The 3pσ level of Be³⁺ beside an antiproton at R = 5 bohr

An electron in ℝ³ has H = −½Δ − 4/r_A + 1/r_B in atomic units, with A and B fixed 5 apart. In ξ = (r_A+r_B)/5 and η = (r_B−r_A)/5, 3pσ has axial angular momentum m = 0, one node in ξ and one node in η. We enclose the 3pσ eigenvalue E.

Bounds are rounded outwards (lower ones down, upper ones up). Gaps and percentages come from the printed numbers, unless stated otherwise.

At R = 0 the level is the 3p state of charge 3, at −1/2. At large R, 3pσ becomes A's n = 3 parabolic state with n₁ = 1, n₂ = 1, at −8/9. The multipole series −8/9 + 1/R − 9/(4R³) estimates −0.7069, without proof.

With E = −(2/25)p², 2r_Ar_B(H−E) splits into
X = −∂(ξ²−1)∂ + p²(ξ²−1) − 15ξ on ξ > 1 and Y = −∂(1−η²)∂ + p²(1−η²) − 25η on |η| < 1.
Let α be X's second eigenvalue, and β Y's second. Both grow with p, and they cancel at the p of 3pσ. So any p and λ with α ≥ λ ≥ −β prove E ≥ −(2/25)p², and the reverse inequalities prove the reverse.

For a lower bound take p = 2.98 and λ = 0.45, and put ν = 15/2p = 375/149 and x = 5.96(ξ−1). Expand in Laguerre functions, f = e^(−x/2) Σ cₖLₖ(x). X is the diagonal 11.92(k+1/2) − ν(ν−1) − 15, plus D†D with D = x d/dx + x/2 − 226/149. D†D is a sum of squares that link neighbouring k. Dropping the squares that reach k ≥ 3 can only lower X − 0.45. It leaves a diagonal tail ≥ 22.4 and this form, exact in the proof and rounded here:
−13.31c₀² − 1.387c₁² + 10.53c₂² + (1.517c₀ + c₁)² + (0.5168c₁ + 2c₂)².
Gaussian elimination, here and below on the exact form, gives the pivots −11.0 (c₀), 0.0887 (c₁), 2.49 (c₂). Each negative one counts an eigenvalue under λ, and with one negative pivot, α ≥ 0.45.

On series Σ (2l+1)uₗPₗ(η) of Legendre polynomials, Y + 0.45 has the form Σ [(2l+1)(l²+l−24.55)uₗ² + 25(l+1)(uₗ−uₗ₊₁)² + 8.8804(l+1)(l+2)(uₗ−uₗ₊₂)²/(2l+3)]. Dropping the squares that reach l ≥ 9 leaves a tail ≥ 65.45 and this symmetric 9×9 band matrix:
l | diagonal | to l+1 | to l+2 | pivot
0 | 6.370 | −25 | −5.920 | 6.37
1 | 18.01 | −50 | −10.66 | −80.1
2 | 53.39 | −75 | −15.22 | 115
3 | 117.5 | −100 | −19.73 | 81.9
4 | 223.5 | −125 | −24.22 | 77.3
5 | 383.4 | −150 | −28.69 | 82.9
6 | 609.2 | −175 | −33.15 | 132
7 | 875.4 | −200 | – | 416
8 | 1040 | – | – | 867
With one negative pivot, β ≥ −0.45 and E ≥ −(2/25)(2.98)² ≥ −0.7105.

For an upper bound keep every square, but set the coefficients with k ≥ 3 or l ≥ 9 to zero, which can only raise α and β. At p = 2.97, λ = 0.4 and ν = 250/99, X − 0.4 gives
−13.31c₀² − 1.432c₁² + 10.45c₂² + (1.525c₀ + c₁)² + (0.5253c₁ + 2c₂)² + (−0.4747c₂)²,
with pivots −11.0 (c₀), 0.0560 (c₁), −5.03 (c₂), so α < 0.4. Y + 0.4 gives Σ [(2l+1)(l²+l−24.6)uₗ² + 25(l+1)(uₗ−uₗ₊₁)² + 8.8209(l+1)(l+2)(uₗ−uₗ₊₂)²/(2l+3)]:
l | diagonal | to l+1 | to l+2 | pivot
0 | 6.281 | −25 | −5.881 | 6.28
1 | 17.79 | −50 | −10.59 | −81.7
2 | 53.00 | −75 | −15.12 | 113
3 | 117.0 | −100 | −19.60 | 80.5
4 | 222.8 | −125 | −24.06 | 74.0
5 | 382.5 | −150 | −28.50 | 67.6
6 | 608.2 | −175 | −32.93 | 13.4
7 | 911.9 | −200 | – | −4094
8 | 1306 | – | – | 1395
With 2 negative pivots, β < −0.4 and E < −0.7056.

Keeping N Laguerre and L Legendre terms, and tuning p, gives these bounds on E. The spreads are the distances between the two bounds on α, and on β, at the true p.
N | L | α spread | β spread | lower | upper | gap/(−E) | time
0 | 0 | – | – | −3.25 | none | – | 6 ms
3 | 3 | 0.001 | 24 | −1.73 | −0.37 | 192% | 8 ms
3 | 5 | 0.001 | 5 | −0.864 | −0.652 | 30% | 8 ms
3 | 7 | 0.001 | 0.3 | −0.721 | −0.706 | 2.1% | 8 ms
3 | 9 | 0.001 | 0.003 | −0.70817 | −0.70798 | 0.027% | 7 ms
4 | 11 | 2×10⁻⁵ | 1×10⁻⁵ | −0.7080111 | −0.7080098 | 0.00018% | 7 ms
5 | 13 | 7×10⁻⁷ | 1×10⁻⁸ | −0.708010105 | −0.708010075 | 4.2×10⁻⁶% | 7 ms
The first row, with no squares, solves 6p + 7.5/p − 56.25/p² = 38. With long cuts but one whole group of squares omitted, the bound is −2.06 without 25(1−η) (191% too low), −1.04 without p²(1−η²) (47% too low) and −0.763 without D†D (7.8% too low). The estimate −0.7069 was 0.16% too high.

Uncertified, the eigenfunctions of X and Y for 3pσ have ⟨ξ⟩ = 1.501, ⟨ξ²⟩ = 2.423, ⟨η⟩ = 0.631 and ⟨η²⟩ = 0.464. So ⟨1/r_A⟩ = (2/5)(1.501 + 0.631)/(2.423 − 0.464) = 0.435, ⟨1/r_B⟩ = (2/5)(1.501 − 0.631)/(2.423 − 0.464) = 0.178. Their unrounded values give ⟨−½Δ⟩ = 0.854 and, by the virial theorem, dE/dR = −0.029.

Going through the united atom's n = 3 shell, cuts that reach a gap of 0.01% before rounding give:
level | ξ, η nodes | p | N | L | E
3sσ | 2, 0 | 3.1 | 6 | 8 | [−0.75328, −0.75322]
3pσ | 1, 1 | 3.0 | 3 | 10 | [−0.70806, −0.70799]
3pπ | 1, 0 | 3.0 | 4 | 8 | [−0.73446, −0.73442]
3dσ | 0, 2 | 2.7 | 3 | 11 | [−0.58593, −0.58592]
3dπ | 0, 1 | 2.9 | 2 | 9 | [−0.66722, −0.66716]
3dδ | 0, 0 | 3.0 | 2 | 8 | [−0.70801, −0.70792]
This proves 3sσ < 3pπ < (3pσ, 3dδ, overlapping) < 3dπ < 3dσ.